Temple and Schur bounds for Cu₃Cr as a triangle with a dangling site

Sites 1, 2, 3 are Cu²⁺ (s = 1/2); site 4 is Cr³⁺ (s = 3/2). H = Σ J Sᵢ·Sⱼ over 4 bonds (model values, cm⁻¹):
J = 60 on 1–2, 2–3
J = 40 on 1–3
J = 18 on 3–4
Bound E(S), the lowest energy of total spin S, and find the ground state's spin.

Bounds are rounded outwards (lower ones down, upper ones up), and the terms of Schur's sum are rounded up. Errors and differences come from the printed numbers.

With S(…) summing spins, H is H₀ = 40 S₁·S₃ + 60 S(1,3)·S₂ plus V = 18 S₃·S₄. If S(1,3) and S(1,2,3) have spins a and b, H₀ has Kambe's levels ε = −10 a(a+1) + 30 b(b+1) − 52.5. Also 18 S₃·S₄ ≥ −18×(1/2)×(3/2 + 1) = −22.5.

By Weyl, a sector's nth level is at least its nth ε − 22.5; ρ is this bound for n = 2. Its first Kambe state has ⟨H⟩ = η ≥ E, where each bond of V adds J × projection factors × the dot product of the groups it joins. V's squared elements w to other states follow from 6j symbols, and only nonzero ones are listed. Temple gives E ≥ η − Σw/(ρ − η) if η < ρ. The Schur complement gives E ≥ L if L < ρ and Σ w/(ε − 22.5 − L) ≤ η − L.

S = 1, 3 multiplets: (a, b) = (1, 1/2) at ε = −50, (0, 1/2) at −30, (1, 3/2) at 40.
  η = −50 + 18×(2/3)×(−5/4) = −65, and ρ = −52.5.
  To (0, 1/2) at −30: w = 18²×25/48 = 168.75
  To (1, 3/2) at 40: w = 18²×5/36 = 45
  Temple: E ≥ −65 − 213.75/12.5 ≥ −82.10, worse than Weyl's −72.5.
  Schur: L = −73.53 works, as 168.75/21.03 + 45/91.03 ≤ 8.025 + 0.495 = 8.52 ≤ 8.53. Weyl's −72.5 is better.

S = 2, 3 multiplets: (a, b) = (1, 1/2) at ε = −50, (0, 1/2) at −30, (1, 3/2) at 40.
  η = −50 + 18×(2/3)×(3/4) = −41, and ρ = −52.5.
  To (0, 1/2) at −30: w = 18²×3/16 = 60.75
  To (1, 3/2) at 40: w = 18²×1/4 = 81
  Temple fails, as η ≥ ρ.
  Schur: L = −56.67 works, as 60.75/4.17 + 81/74.17 ≤ 14.569 + 1.093 = 15.662 ≤ 15.67.

Diagonalization certifies −69.3779 ≤ E(1) ≤ −69.3778. Errors from that upper end, relative to η − E ≈ −65 + 69.3778 = 4.3778, with Schur and Ritz keeping the lowest Kambe states exactly:
  Weyl: ≥ −72.5 (71%)
  Temple: ≥ −82.10 (291%)
  1 state: ≥ −73.53 (95%), ≤ −65 (100%)
  2 states: ≥ −69.3839 (0.14%), ≤ −69.294 (1.9%)
Second-order perturbation theory, −65 − 168.75/20 − 45/90 ≈ −73.94, is too low by 104% of η − E.

For other spins Weyl gives E(0) ≥ 17.5 from (1, 3/2), E(3) ≥ 17.5 from (1, 3/2). So S = 1 is lowest, by between −56.67 + 69.3778 = 12.7078 and −41 + 69.3779 = 28.3779 cm⁻¹.